Is there a complete gap above band 2 of a rhombohedral lattice with space group R3̄c?

An atom in the infinite continuum has H = −∇² + V with

V = −2.5 [cos(2x − y) + cos(x − 2y) + cos(x + y)] + 1.5 [cos(3x − 2y − z) − cos(3x − y + z) − cos(2x − 3y − z) + cos(2x + y + z) + cos(x − 3y + z) − cos(x + 2y − z)].

The coordinates are the phases bᵢ·r of the conventional cell's reciprocal basis, so ∇² = ∂x² + ∂x∂y + ∂y² + 0.75∂z², with energies in units of ħ²b₁²/2m. Reciprocal vectors G = (h, j, l) have integer entries with j + l − h divisible by 3, and |G|² = h² + hj + j² + 0.75l². Bound Δ = min E₃(k) − max E₂(k), over the whole Brillouin zone of the primitive cell. Γ is the point k = 0.

Bounds are rounded outwards (lower ones down, upper ones up), and squared distances are rounded up. Percentages and bounds on Δ come from the printed numbers, unless marked “before rounding” or “by slope”.

Term by term V ≥ −(2.5×3 + 1.5×6) = −16.5, and subdividing the cell proves V ≥ v = −7.51.

Symmetry and time reversal leave 1/12 of the zone, a polyhedron with corners (1/2, 1/2, 1/6), (1/2, 1/2, −1/6), (1, 0, −1/6), (0, 0, 7/6), (0, 0, −7/6) and (1, 0, −1/2), where |k|² ≤ 19/16. Plane waves up to a cutoff give upper bounds. On the rest H(k) ≥ d(G) = (|G| − |k|max)² − 7.51. If every d exceeds −1.5, subtracting Σ V|G⟩⟨G|V/(d + 1.5) over them (Schur) gives a lower matrix, whose levels below −1.5 are lower bounds at every k. Where a coarse search puts the edges, the two matrices give:

G² up to | waves | least d | E₂ at Γ | E₃ at (1/2, 1/2, 0)
4.75 | 25 | (√6.75 − 1.09)² − 7.51 ≈ −5.2 | ≤ −1.824, no lower bound | ≤ −1.464, no lower bound
10 | 75 | (√12 − 1.09)² − 7.51 ≈ −1.9 | ≤ −2.379, no lower bound | ≤ −2.269, no lower bound
16.75 | 135 | (√18.75 − 1.09)² − 7.51 ≈ 3.0 | [−2.681, −2.574] | [−2.567, −2.433]
28 | 287 | (√28.75 − 1.09)² − 7.51 ≈ 10.7 | [−2.6082, −2.6003] | [−2.482, −2.470]
37.75 | 443 | (√39 − 1.09)² − 7.51 ≈ 19.1 | [−2.6042, −2.6030] | [−2.47607, −2.47517]

With 443 waves, the symmetry points and corners show that Δ ≤ −2.475 + 2.605 = 0.13:

k | levels for V = 0 | lower bands, roughly | E₂ | E₃
Γ | 0, 7/4 (×6) | −3.32 | [−2.605, −2.603] | [−2.459, −2.457]
(1/2, 0, 1/2) | 7/16 (×2), 31/16 (×4) | −3.11 | [−3.112, −3.110] | [−1.598, −1.596]
(1/2, 1/2, 0) | 3/4 (×2), 1 (×2) | −3.28 | [−2.619, −2.615] | [−2.477, −2.475]
(1, 0, −1/2) | 19/16 (×6) | −3.09 | [−3.094, −3.091] | [−1.632, −1.630]
(1/2, 1/2, 1/6) | 37/48 (×3) | −3.26 | [−2.786, −2.783] | [−2.268, −2.265]
(1, 0, −1/6) | 49/48 (×4) | −3.26 | [−2.768, −2.765] | [−2.289, −2.286]

In between, use that H(k) − |k|² is affine in k. Cut the domain into eight cells and freeze the two lowest states of each centre. Their top Ritz value is at least E₂ and convex in k, so the corners prove E₂ ≤ −2.006:

corners (worst 6 cells) | top Ritz value there
(1/4, 1/4, −1/2), (1/2, 1/2, −1/6), (0, 0, −7/6), (1, 0, −1/2) | −3.075, −2.655, −2.006, −2.836
(1/2, 1/2, 1/6), (1, 0, −1/6), (0, 0, 0), (0, 0, −7/6) | −2.084, −2.441, −2.339, −2.108
(1/4, 1/4, −1/2), (1/2, 0, −2/3), (0, 0, −7/6), (1, 0, −1/2) | −3.063, −2.962, −2.099, −2.791
(1/2, 1/2, 1/6), (1, 0, −1/6), (1/2, 0, 1/2), (0, 0, 0) | −2.651, −2.141, −3.070, −2.215
(1/2, 1/2, 1/6), (1/2, 0, 1/2), (0, 0, 7/6), (0, 0, 0) | −2.490, −3.061, −2.202, −2.421
(1/2, 1/2, 1/6), (1, 0, −1/6), (1/4, 1/4, −1/2), (1, 0, −1/2) | −2.214, −2.685, −2.934, −3.008

For E₃, cut the domain afresh, and in each cell add to the lower matrix a large multiple of the projector on the centre's two lowest states. That has rank two, so the least eigenvalue μ is still at most E₃. For any point c, μ − |k − c|² is concave in k, so its least value at the corners bounds the whole cell. With rounded entries this gives E₃ ≥ −3.004:

corners (worst 6 cells) | μ there | c | squared distance to c | least difference
(1/4, 1/4, −1/2), (1, 0, −1/6), (0, 0, 0), (0, 0, −7/6) | −1.603, −2.294, −2.524, −2.751 | (0.31, 0, −0.71) | 0.085, 0.698, 0.475, 0.253 | −3.004
(1/4, 1/4, −1/2), (1, 0, −1/6), (0, 0, −7/6), (1, 0, −1/2) | −1.603, −2.295, −2.749, −1.632 | (0.37, 0, −0.8) | 0.115, 0.698, 0.238, 0.465 | −2.993
(1/2, 1/2, 1/6), (1/2, 0, 1/2), (0, 0, 7/6), (0, 0, 0) | −2.272, −1.598, −2.751, −2.524 | (0.11, 0.11, 0.71) | 0.678, 0.155, 0.193, 0.415 | −2.950
(1/4, 1/4, −1/2), (1/2, 1/2, −1/6), (0, 0, −7/6), (1, 0, −1/2) | −1.603, −2.273, −2.748, −1.632 | (0.17, 0.17, −0.82) | 0.096, 0.647, 0.177, 0.654 | −2.925
(1/2, 1/2, 1/6), (1, 0, −1/6), (1/2, 0, 1/2), (0, 0, 0) | −2.268, −2.720, −1.623, −2.507 | (0.6, 0, −0.1) | 0.264, 0.164, 0.280, 0.368 | −2.884
(1/2, 1/2, 1/6), (1, 0, −1/6), (0, 0, 0), (1/4, 1/4, −1/2) | −2.733, −2.290, −2.506, −1.632 | (0.32, 0.32, 0.11) | 0.100, 0.405, 0.317, 0.294 | −2.833

Conversely, E₂ ≥ −2.6042 at Γ and E₃ ≤ −2.47517 at (1/2, 1/2, 0), so Δ ≤ 0.12903. The slack is the distance to that, as a share of its size. Now bisect the worst cell repeatedly, each half keeping its parent's bound if that is better. Here the corner values and distances aren't rounded. For comparison, the last column uses only that √(E + 7.51) has slope at most 1 in k, with at least as many cells.

cells | max E₂ ≤ | min E₃ ≥ | Δ ≥ | slack | time | Δ ≥, by slope
3 + 3 | −1.278 | −3.775 | −2.497 | 2035% | 0.7 s | −9.724
8 + 8 | −2.006 | −2.999 | −0.993 | 870% | 2.4 s | −5.800
40 + 40 | −2.326 | −2.675 | −0.349 | 370% | 13 s | −2.940
200 + 200 | −2.552 | −2.524 | 0.028 | 78% | 56 s | −1.342
800 + 800 | −2.588 | −2.494 | 0.094 | 27% | 210 s | −0.652

So 0.094 ≤ Δ ≤ 0.12903, and the gap is complete. Before rounding, the cutoff's uncertainty in the two levels behind the upper bound makes up 6.0% of this interval. The cells that could still hold the edges are too spread out to locate them.

The same proof at other depths gives:

V scaled by | max E₂ | min E₃ | Δ
0.25 | [0.925, 0.932] | [0.666, 0.692] | [−0.266, −0.233]
0.5 | [−0.133, −0.094] | [−0.185, −0.139] | [−0.091, −0.006]
0.75 | [−1.324, −1.278] | [−1.290, −1.240] | [−0.012, 0.084]
1 | [−2.6042, −2.588] | [−2.494, −2.47517] | [0.094, 0.12903]

The gap opens between 0.5 and 1 times this depth.